Free energy of a spin-1 Heisenberg cluster of six sites

Quantum spins a, b, c, d, e, f of size 1 have H = ΣJ S·S′ = a·e + b·e + c·e + 2 (a·f + b·d + c·d). With ħ and Boltzmann's constant 1, bound F = −T ln Z at T = 2.

Bounds are rounded outwards (lower ones down, upper ones up), and the gaps between them come from the printed numbers.

There are 3⁶ = 729 states. With X = S(S + 1) = 2, the means mₙ of Hⁿ over them are m₁ = 0, m₂ = ΣJ²XX′/3 = (3×2² + 3×4×2²)/3 = 20 and, with no triangles, m₃ = −ΣJ³XX′/6 = −(3×2² + 3×8×2²)/6 = −18. Exact integer traces give the next ones as 9592/9, −8870/3, 2296720/27, −35885962/81.

Adding angular momenta, e·(a + b + c) ≥ −4, 2 a·f ≥ −4 and 2 d·(b + c) ≥ −6, so H ≥ −14. Parallel spins give the ceiling 9.

Z/729 is the mean over the spectrum of φ(x) = exp(−(1/2)x), whose derivatives alternate in sign. A Gauss, Radau or Lobatto rule replaces the spectrum by a few weighted nodes with the same first K moments. It fixes none, one or both of those two ends as nodes, and the others are the roots of an orthogonal polynomial. By Hermite's remainder it overestimates Z if it has a node at −14, and otherwise underestimates it.
K = 2: Radau gives (5/54) φ(−14) + (49/54) φ(10/7) ≈ 101.54 + 0.44, so F ≥ −22.433.
   Radau gives (81/101) φ(−20/9) + (20/101) φ(9) ≈ 2.4362 + 0.0022, so F ≤ −14.966.
K = 3: Lobatto gives 0.04286 φ(−14) + 0.8200 φ(−41/53) + (817/5957) φ(9) ≈ 47.00 + 1.21 + 0.002, so F ≥ −20.935.
   Gauss, from the roots of 10x² + 9x − 200, gives 0.44994 φ((−9 − √8081)/20) + 0.5501 φ((−9 + √8081)/20) ≈ 5.332 + 0.073, so F ≤ −16.557.
K = 4: Radau, from the roots of 7353x² − 13844x − 117829, gives 0.01927 φ(−14) + 0.5698 φ(−3.171) + 0.4109 φ(5.054) ≈ 21.13 + 2.78 + 0.03, so F ≥ −19.535.
   Radau, from the roots of 6219x² + 31905x − 65918, gives 0.262746 φ(−6.70992) + 0.6566 φ(1.580) + 0.08064 φ(9) ≈ 7.5262 + 0.2980 + 0.0009, so F ≤ −17.298.
K = 5: Lobatto, from the roots of 397314x² + 924507x − 5072939, gives 0.010548 φ(−14) + 0.37584 φ(−4.921) + 0.55033 φ(2.594) + 0.063279 φ(9) ≈ 11.57 + 4.40 + 0.15 + 0.0007, so F ≥ −18.744.
   Gauss, from the roots of x³ + 2.5208x² − 51.020x − 32.416, gives 0.14473 φ(−8.2370) + 0.6076 φ(−0.6210) + 0.2477 φ(6.337) ≈ 8.896 + 0.829 + 0.010, so F ≤ −17.734.
K = 6: Radau, from the roots of x³ − 1.3001x² − 43.826x + 28.812, gives 0.006446 φ(−14) + 0.24249 φ(−6.3354) + 0.5715 φ(0.6511) + 0.1796 φ(6.984) ≈ 7.069 + 5.760 + 0.413 + 0.005, so F ≥ −18.351.
   Radau, from the roots of x³ + 8.2584x² − 21.585x − 93.232, gives 0.078864 φ(−9.4975) + 0.4721 φ(−2.574) + 0.4005 φ(3.813) + 0.04857 φ(9) ≈ 9.104 + 1.710 + 0.060 + 0.001, so F ≤ −17.956.

Twenty traces took 0.4 s. Gaps are relative to −T ln 729 − F, which is 4.92 at the last row's midpoint, and some odd K are skipped.
K | F ≥ | F ≤ | gap
6 | −18.351 | −17.956 | 8.0%
7 | −18.179 | −18.045 | 2.7%
8 | −18.125 | −18.082 | 0.87%
9 | −18.106 | −18.094 | 0.24%
10 | −18.1011 | −18.0981 | 0.061%
12 | −18.09940 | −18.09924 | 0.0033%
14 | −18.0993091 | −18.0993034 | 0.00012%
15 | −18.09930606 | −18.09930512 | 1.9×10⁻⁵%
For the lower bound at K = 6, the bond-by-bond floor −18 gives −18.858, and the floor −13.41 from a certified diagonalization gives −18.297.

The susceptibility has χT = tr M²e^(−H/T)/Z, with M = ΣSᶻ. The same rules bound that trace, on the spectrum weighted by M², and it is divided by the opposite bound on Z. The mean of M² over all states is ΣX/3 = 4, that of M²H is (2/9)ΣJXX′ = 8, and higher powers of H give 2396/27, 10040/27, 369716/81, 1828328/81. With K = 12:
T | F ≥ | F ≤ | χT ≥ | χT ≤
8 | −54.019 | −54.018 | 3.078 | 3.079
4 | −28.951 | −28.950 | 2.336 | 2.337
2 | −18.100 | −18.099 | 1.374 | 1.375
1 | −14.51 | −14.47 | 0.59 | 0.64
1/2 | −13.84 | −13.45 | 0.08 | 0.87